Three strictly correlated electrons in a dot of 12 squares

In the continuous plane, the density ρ is constant on unit squares, listed with their lowest corners: A (3,0) 0.1, B (2,1) 0.15, C (3,1) 0.15, D (1,2) 0.15, E (2,2) 0.15, F (3,2) 0.15, G (0,3) 0.15, H (1,3) 0.25, J (2,3) 0.4, K (3,3) 0.25, L (0,4) 0.15, M (2,4) 0.95. Pairs at distance d repel with w = 1/d. V is the least mean repulsion of any plan, a joint distribution of the 3 positions with density ρ.

Bounds on V are rounded outwards (lower ones down, upper ones up). Gaps come from the printed numbers.

With ∫rρ = (7.15, 10.25) and ∫r²ρ = 58.40, the mean d² of a pair is at most (58.40 − 156.19/3) ≈ 6.34, which would need a fixed centre of mass. As w is falling and convex in d², V ≥ 1.191.

A plan on cell centres becomes a continuous one, with the same distances, when all particles slide together across their cells. This one gives V ≤ 1.598:
probability | cells | d² | repulsion, rounded
0.1 | AJM | 10, 17, 1 | 0.316 + 0.243 + 1.000 = 1.559
0.15 | BJM | 4, 9, 1 | 0.500 + 0.333 + 1.000 = 1.833
0.05 | CHM | 8, 10, 2 | 0.354 + 0.316 + 0.707 = 1.377
0.05 | CJL | 5, 18, 5 | 0.447 + 0.236 + 0.447 = 1.130
0.05 | CJM | 5, 10, 1 | 0.447 + 0.316 + 1.000 = 1.763
0.15 | DKM | 5, 5, 2 | 0.447 + 0.447 + 0.707 = 1.601
0.05 | EGM | 5, 4, 5 | 0.447 + 0.500 + 0.447 = 1.394
0.1 | ELM | 8, 4, 4 | 0.354 + 0.500 + 0.500 = 1.354
0.15 | FHM | 5, 5, 2 | 0.447 + 0.447 + 0.707 = 1.601
0.05 | GJM | 4, 5, 1 | 0.500 + 0.447 + 1.000 = 1.947
0.05 | GKM | 9, 5, 2 | 0.333 + 0.447 + 0.707 = 1.487
0.05 | HKM | 4, 2, 2 | 0.500 + 0.707 + 0.707 = 1.914

For a lower bound, take any plan and round each coordinate up or down at random, independently and without bias, to a mesh of spacing h. That adds a variance of h²/6 on average, so if w″ ≤ κ the repulsion rises by at most κh²/6 for each pair and axis, or κh² in all. Lowering 1/d to (3c² − d²)/(2c³) for d < c makes κ = 2/c³. Whatever the plan, each cell's weight goes equally to its corners, giving node occupations m. So for any potential u on the nodes, the rounded plan costs at least the mesh bound, Σmu + min(repulsion − Σu), minimized over all their configurations. For h = 1 and c = 2.3, with an optimal u rounded:
y = 0, x = 3, 4: m = 0.025, 0.025; u = 0.034, 0
y = 1, x = 2, 3, 4: m = 0.0375, 0.1, 0.0625; u = 0.191, 0.191, 0.119
y = 2, x = 1, 2, 3, 4: m = 0.0375, 0.1125, 0.15, 0.075; u = 0.308, 0.447, 0.419, 0.271
y = 3, x = 0, 1, 2, 3, 4: m = 0.0375, 0.1375, 0.2375, 0.2375, 0.1; u = 0.209, 0.456, 0.643, 0.605, 0.38
y = 4, x = 0, 1, 2, 3, 4: m = 0.075, 0.1375, 0.4, 0.4, 0.0625; u = 0.209, 0.456, 0.624, 0.605, 0.389
y = 5, x = 0, 1, 2, 3: m = 0.0375, 0.0375, 0.2375, 0.2375; u = 0.147, 0.309, 0.456, 0.418
Rounded down, Σmu is 1.4034 and the minimum is −0.1602, with particles at (4, 1), (2, 4) and (2, 4).

Finer meshes, with upper bounds from sliding plans across cells of side h (the best of which stands for V in gap/V), give
h | nodes | c | mesh bound | κh², rounded up | V ≥ | V ≤ | gap/V | time
1 | 23 | 2.3 | 1.243 | 0.165 | 1.078 | 1.598 | 36% | 0.02 s
1/2 | 69 | 1.8 | 1.366 | 0.086 | 1.280 | 1.482 | 14% | 0.07 s
1/3 | 139 | 1.6 | 1.403 | 0.055 | 1.348 | 1.459 | 7.7% | 0.4 s
1/4 | 233 | 1.6 | 1.408 | 0.031 | 1.377 | 1.451 | 5.1% | 1 s
1/6 | 493 | 1.5 | 1.422 | 0.017 | 1.405 | 1.445 | 2.8% | 13 s

Averages over the finest plan (uncertified):
one electron in | the others' centre | nearest neighbour
A, around (3.5, 0.5) | (2.4, 4.0) | 3.1
B, around (2.5, 1.5) | (2.5, 4.2) | 2.4
C, around (3.5, 1.5) | (2.3, 4.0) | 2.6
D, around (1.5, 2.5) | (2.8, 4.0) | 2.0
E, around (2.5, 2.5) | (1.9, 4.3) | 1.7
F, around (3.5, 2.5) | (1.7, 3.9) | 2.0
G, around (0.5, 3.5) | (2.8, 3.7) | 2.1
H, around (1.5, 3.5) | (3.1, 3.3) | 1.6
J, around (2.5, 3.5) | (2.4, 3.2) | 1.5
K, around (3.5, 3.5) | (1.8, 3.5) | 1.6
L, around (0.5, 4.5) | (2.7, 3.4) | 2.2
M, around (2.5, 4.5) | (2.3, 2.9) | 1.5